The binding threshold of a well with an algebraic tail on the half-line

(a) A particle on the half-line x > 0, with ψ(0) = 0, has H = −d²/dx² + V with V = gP and P = 1/(1 + x²) − 2/(1 + x²)³ (ħ²/2m = 1). Enclose the coupling g* > 0 above which it has a negative level.
(b) As in (a), with P = 1/(1 + x²) − 4/(1 + x²)³.
(c) As in (a), with P = 1/(1 + x²) − 5/(1 + x²)³.

Bounds are rounded outwards (lower ones down, upper ones up). Gaps and percentages come from the rounded numbers as printed.

(a) Writing ψ = xf(x) makes f a radial function in 3 dimensions, with ∇²f = f″ + 2f′/x and weight x². Put y = 1/(1 + x²) ∈ (0, 1], so that y′ = −2xy², x² = 1/y − 1 and P = y − 2y³. For real W(x), integrating ‖f′ + Wf‖² by parts gives H = A†A + U, with A = d/dx + W and U = V + div W − W², where div W = W′ + 2W/x. As A†A ≥ 0, H ≥ inf U, and a number lies under U if the difference can be written with no negative term. If U ≥ 0 at some g, nothing binds there or at any smaller g.

At g = 25, W = x(11y/2 + 3y²) has
  div W = 11y/2 + 8y² + 12y³ and W² = 121y/4 + 11y²/4 − 24y³ − 9y⁴
  U = y/4 + 21y²/4 − 14y³ + 9y⁴ = 9y²(y − 7/9)² + y(1/4 − 7y/36) ≥ 0
so g* ≥ 25.

Take f = φ = y⁴. Averaging over the normalized φ², ⟨yⁿ⁺¹⟩/⟨yⁿ⟩ = (2n + 13)/(2(n + 8)), so ⟨y⟩ = 13/16, ⟨y²⟩ = 65/96 and ⟨y³⟩ = 221/384. Then
  kinetic = ⟨64y − 64y²⟩ = 52 − 130/3 = 26/3
  potential/g = ⟨y − 2y³⟩ = 13/16 − 221/192 = −65/192
so it binds once g > (26/3)/(65/192) = 128/5, and g* ≤ 128/5 = 25.6.

So 25.00 ≤ g* ≤ 25.60, a gap of 2.3% of g* itself. Numerically (uncertified) g* ≈ 25.540. On the same scale the lower bound misses it by 2.1%, and the upper by 0.23%.

(b) Put y = 1/(1 + x²) ∈ (0, 1], so that y′ = −2xy², x² = 1/y − 1 and P = y − 4y³.

At g = 2, W = 2xy has
  div W = 2y + 4y² and W² = 4y − 4y²
  U = 8y² − 8y³ = 8y²(1 − y) ≥ 0
so g* ≥ 2.

At g = 4, W = x(5y/2 + 3y²/2) has
  div W = 5y/2 + 7y²/2 + 6y³ and W² = 25y/4 + 5y²/4 − 21y³/4 − 9y⁴/4
  U = y/4 + 9y²/4 − 19y³/4 + 9y⁴/4 = y(1 − y)[y(5/2 − 9y/4) + 1/4] ≥ 0
so g* ≥ 4.

At g = 17/4, W = x(13y/5 + 19y²/10 − y³/4) has
  div W = 13y/5 + 33y²/10 + 167y³/20 − 3y⁴/2 and W² = 169y/25 + 78y²/25 − 757y³/100 − 163y⁴/50 + 81y⁵/80 − y⁶/16
  U = 9y/100 + 9y²/50 − 27y³/25 + 44y⁴/25 − 81y⁵/80 + y⁶/16 = y(1 − y)[(243/400)y(y − 2/3)² + y³(137/400 − y/16) + 9/100] ≥ 0
so g* ≥ 17/4.

Take f = (1 + 4y)φ with φ = y. Averaging over the normalized φ², ⟨yⁿ⁺¹⟩/⟨yⁿ⟩ = (2n + 1)/(2(n + 2)), so ⟨y⟩ = 1/4, ⟨y²⟩ = 1/8, ⟨y³⟩ = 5/64, ⟨y⁴⟩ = 7/128 and ⟨y⁵⟩ = 21/512. Then
  kinetic = ⟨4y + 60y² + 192y³ − 256y⁴⟩ = 1 + 15/2 + 15 − 14 = 19/2
  potential/g = ⟨y + 8y² + 12y³ − 32y⁴ − 64y⁵⟩ = 1/4 + 1 + 15/16 − 7/4 − 21/8 = −35/16
so it binds once g > (19/2)/(35/16) = 152/35, and g* ≤ 152/35 < 4.343.

So 4.250 ≤ g* ≤ 4.343, a gap of 2.2% of g* itself. Numerically (uncertified) g* ≈ 4.3067. On the same scale the lower bounds 2.000, 4.000 and 4.250 miss it by 54%, 7.1% and 1.3%, and the upper by 0.84%.

(c) Put y = 1/(1 + x²) ∈ (0, 1], so that y′ = −2xy², x² = 1/y − 1 and P = y − 5y³.

At g = 11/4, W = x(11y/5 + 31y²/20) has
  div W = 11y/5 + 57y²/20 + 31y³/5 and W² = 121y/25 + 99y²/50 − 1767y³/400 − 961y⁴/400
  U = 11y/100 + 87y²/100 − 1253y³/400 + 961y⁴/400 = (961/400)y²(y − 7/10)² + (231/1000)y(y − 2/3)² + 11y/1500 + 31y²/40000 ≥ 0
so g* ≥ 11/4.

Take f = (1 + 2y)φ with φ = y. Averaging over the normalized φ², ⟨yⁿ⁺¹⟩/⟨yⁿ⟩ = (2n + 1)/(2(n + 2)), so ⟨y⟩ = 1/4, ⟨y²⟩ = 1/8, ⟨y³⟩ = 5/64, ⟨y⁴⟩ = 7/128 and ⟨y⁵⟩ = 21/512. Then
  kinetic = ⟨4y + 28y² + 32y³ − 64y⁴⟩ = 1 + 7/2 + 5/2 − 7/2 = 7/2
  potential/g = ⟨y + 4y² − y³ − 20y⁴ − 20y⁵⟩ = 1/4 + 1/2 − 5/64 − 35/32 − 105/128 = −159/128
so it binds once g > (7/2)/(159/128) = 448/159, and g* ≤ 448/159 < 2.818.

So 2.750 ≤ g* ≤ 2.818, a gap of 2.4% of g* itself. Numerically (uncertified) g* ≈ 2.8122. On the same scale the lower bound misses it by 2.2%, and the upper by 0.21%.